The second [3,1]Pᵉ level of four electrons on a many-valley donor of charge 4, by projecting the repulsion

In an isotropic effective-mass model, four electrons with spin and valley labels are bound to a fixed charge Z = 4. In the continuum and in effective hartree, H = Σᵢ(pᵢ²/2 − 4/rᵢ) + Σᵢ<ⱼ 1/rᵢⱼ. The sector [3,1]Pᵉ has an orbital function of Young symmetry [3,1] (three electrons can share an orbital, but not four), L = 1 and even parity, with multiplets at E₁ ≤ E₂ ≤ …. Enclose E₂.

Bounds and ranges are rounded outwards (lower ends down, upper ends up), with the blocks' levels rounded down. The shares kept and each step's gap come from the printed numbers.

Without repulsion the orbitals lie at −8/n², and [3,1]Pᵉ begins with 1s²2p² at −20; 1s²2p3p (two levels) at −18.889. So E₂ ≥ −18.889. As Z → ∞ the second level becomes 1s²2p3p. The hydrogenic Slater integrals of 1s²2p3p, in units of Z, are F⁰ = 5/8 for 1s²; F⁰ = 59/243, G¹ = 112/2187 for 1s2p; F⁰ = 1783/16384, G¹ = 891/65536 for 1s3p; F⁰ = 36697/390625, F² = 2022/78125, G⁰ = 96768/9765625, G² = 110592/9765625 for 2p3p.

For a projector P on pair functions, Cauchy–Schwarz gives 1/r₁₂ ≥ P(P r₁₂ P)⁻¹P (Bazley). With a single function this replaces ⟨1/r₁₂⟩ by 1/⟨r₁₂⟩. At Z = 4 the six pairs of 1s²2p3p [3,1]Pᵉ are:
pair | number | ⟨1/r₁₂⟩ | ⟨r₁₂⟩ | share kept
1s² [2]S | 1 | F⁰ = 2.500 | 0.5469 | 73%
1s2p [1,1]P° | 1.4203 | F⁰ − G¹/3 = 0.9029 | 1.345 | 82%
1s2p [2]P° | 0.5797 | F⁰ + G¹/3 = 1.039 | 1.277 | 75%
1s3p [1,1]P° | 0.4402 | F⁰ − G¹/3 = 0.4172 | 3.159 | 76%
1s3p [2]P° | 1.5598 | F⁰ + G¹/3 = 0.4534 | 3.146 | 70%
2p3p [1,1]Pᵉ | 0.1395 | F⁰ − F²/5 + G⁰ − G²/5 = 0.3856 | 3.367 | 77%
2p3p [2]Pᵉ | 0.8605 | F⁰ − F²/5 − G⁰ + G²/5 = 0.3245 | 3.447 | 89%
Summed over pairs, that keeps 4.26 of a repulsion of 5.61.

Let P cover all pairs from 1s, 2p–3p, so that an electron outside this set feels no repulsion. Lower all omitted orbitals of each l to the first of them, written for instance ≥3d (Fox). This comparison Hamiltonian splits into blocks. The inner block, with all four in the set, has 17 states, starting at −14.929 and −14.503. The others have infinitely degenerate levels. Here are the lowest few, one for each symmetry of the core, which is named by its largest component:
1s² [2]S + ≥3d, ≥3d: −14.162 − 8/9 − 8/9 ≥ −15.940
1s²2p [2,1]P° + ≥4p: −14.721 − 8/16 ≥ −15.221
1s²2p [3]P° + ≥4p: −14.691 − 8/16 ≥ −15.191
The first undercuts −14.503, so E₂ ≥ −15.940.

Next we add hydrogenic shells or compact orbitals r^(l+j) exp(−8r), j = 0, 1, …, whose one-electron levels are also replaced by lower bounds. Compact (1,1) means one s and one p in all. At each step E₂ lies above the lesser of the two block columns, and below full CI in the same orbitals, all verified in interval arithmetic. Gaps are relative to 4.639, the best CI energy's rise above −18.889, and times leave out the integrals and the other moves.
step | added | states | inner block's second level | lowest other block | CI | gap | seconds | other moves tried, and their gaps
1 | 1s, 2p–3p | 17 | −14.503 | [2]S + ≥3d, ≥3d at −15.940 | −13.307 | 57% | 0.2 | –
2 | 4p–5p, 3d–4d, 4f | 1183 | −14.791 | [2,1]P° + ≥6p at −14.938 | −14.082 | 18% | 0.9 | –
3 | compact (1,1) | 2217 | −14.485 | [2,1]P° + ≥6p at −14.631 | −14.146 | 10% | 1.1 | 6p–7p: 16%
4 | compact (2,2,1) | 5871 | −14.359 | [2,1]P° + ≥6p at −14.506 | −14.213 | 6.3% | 1.9 | 6p–7p: 8.2%
5 | 6p–7p | 11184 | −14.360 | [2,1]P° + ≥8p at −14.407 | −14.217 | 4.1% | 4.6 | –
6 | compact (3,3,2,1) | 28009 | −14.315 | [2,1]P° + ≥8p at −14.363 | −14.241 | 2.6% | 12 | 8p–9p, 5d, 5f, 5g: 3.1%
7 | compact (5,4,3,2) | 63788 | −14.296 | [2,1]P° + ≥8p at −14.344 | −14.250 | 2.0% | 21 | 8p: 2.2%
Step 2 moves the limiting block's ≥3d to ≥5d for two electrons, worth 8(1/9 − 1/25 + 1/9 − 1/25) = 1.14, and the bound, now set by [2,1]P° + ≥6p, gains 1.002. Step 5 moves the limiting block's ≥6p to ≥8p, worth 8(1/36 − 1/64) = 0.0972, and the bound, now set by [2,1]P° + ≥8p, gains 0.099. The block [2,1]P° + ≥8p still limits the last step. Further shells weren't added, within the limits set on the ladder. Thus −14.344 ≤ E₂ ≤ −14.250, from step 7.

These diagnostics are uncertified, and use unrounded values. The last CI state's repulsion of 3.62 comes mainly from the pair symmetries below. The fourth column is the share that the projection misses in each step's own CI state. The last is how far the second inner level, whichever state that then is, falls if this symmetry's repulsion is dropped.
symmetry | pairs | repulsion | missed at steps 1–7 | fall
[2]S | 1.00 | 2.19 | 26%, 26%, 6.3%, 2.8%, 2.8%, 1.9%, 1.5% | 2.30
[1,1]P° | 1.83 | 0.768 | 21%, 2.7%, 1.9%, 1.2%, 1.2%, 0.70%, 0.36% | 0.986
[2]P° | 2.16 | 0.544 | 15%, 2.8%, 2.0%, 1.3%, 1.2%, 0.72%, 0.49% | 1.60
[2]Pᵉ | 0.84 | 0.0986 | 11%, 0.58%, 0.56%, 0.54%, 0.49%, 0.46%, 0.42% | 0.112
[1,1]Pᵉ | 0.16 | 0.0219 | 7.5%, 1.0%, 0.97%, 0.93%, 0.87%, 0.79%, 0.73% | 0.128
In all 0.039 is missed, 85% of it in [2]S pairs, against a last gap of 0.094 that includes a drop of 0.048 to the block [2,1]P° + ≥8p. Traces aside, the CI state (in brackets, the inner block's) has 1.998 (1.998) s, 2.001 (2.000) p and 0.002 (0.002) d electrons, and in unscreened orbitals it includes 30% (31%) 1s²2p4p, 23% (23%) 1s²2p5p, 20% (19%) 1s²3p4p and 14% (13%) 1s²3p5p.

A core with L = 0 and even parity can't couple with a free electron to Pᵉ. Separate bounds on the levels of three electrons put the start of the [3,1]Pᵉ continuum in [−14.188, −14.179]. So E₂ is bound by 0.06 to 0.17. Step 7's other eigenvalues put E₁ in [−14.414, −14.365]. With the inner block's next level in place of its second, the best step gives only E₃ ≥ −14.344, which proves no gap above E₂.

Beyond first order, Δ = E₂ + (85/72)Z² − 1.40223Z lies in [−1.065, −0.970]. Projection and CI at other charges give:
Z = 6 (1s, 2p–6p, 3d–4d + 14 compact): E₂ in [−35.137, −35.038], Δ in [−1.051, −0.951]
Z = 10 (1s, 2p–4p + 25 compact): E₂ in [−105.126, −104.957], Δ in [−1.093, −0.923]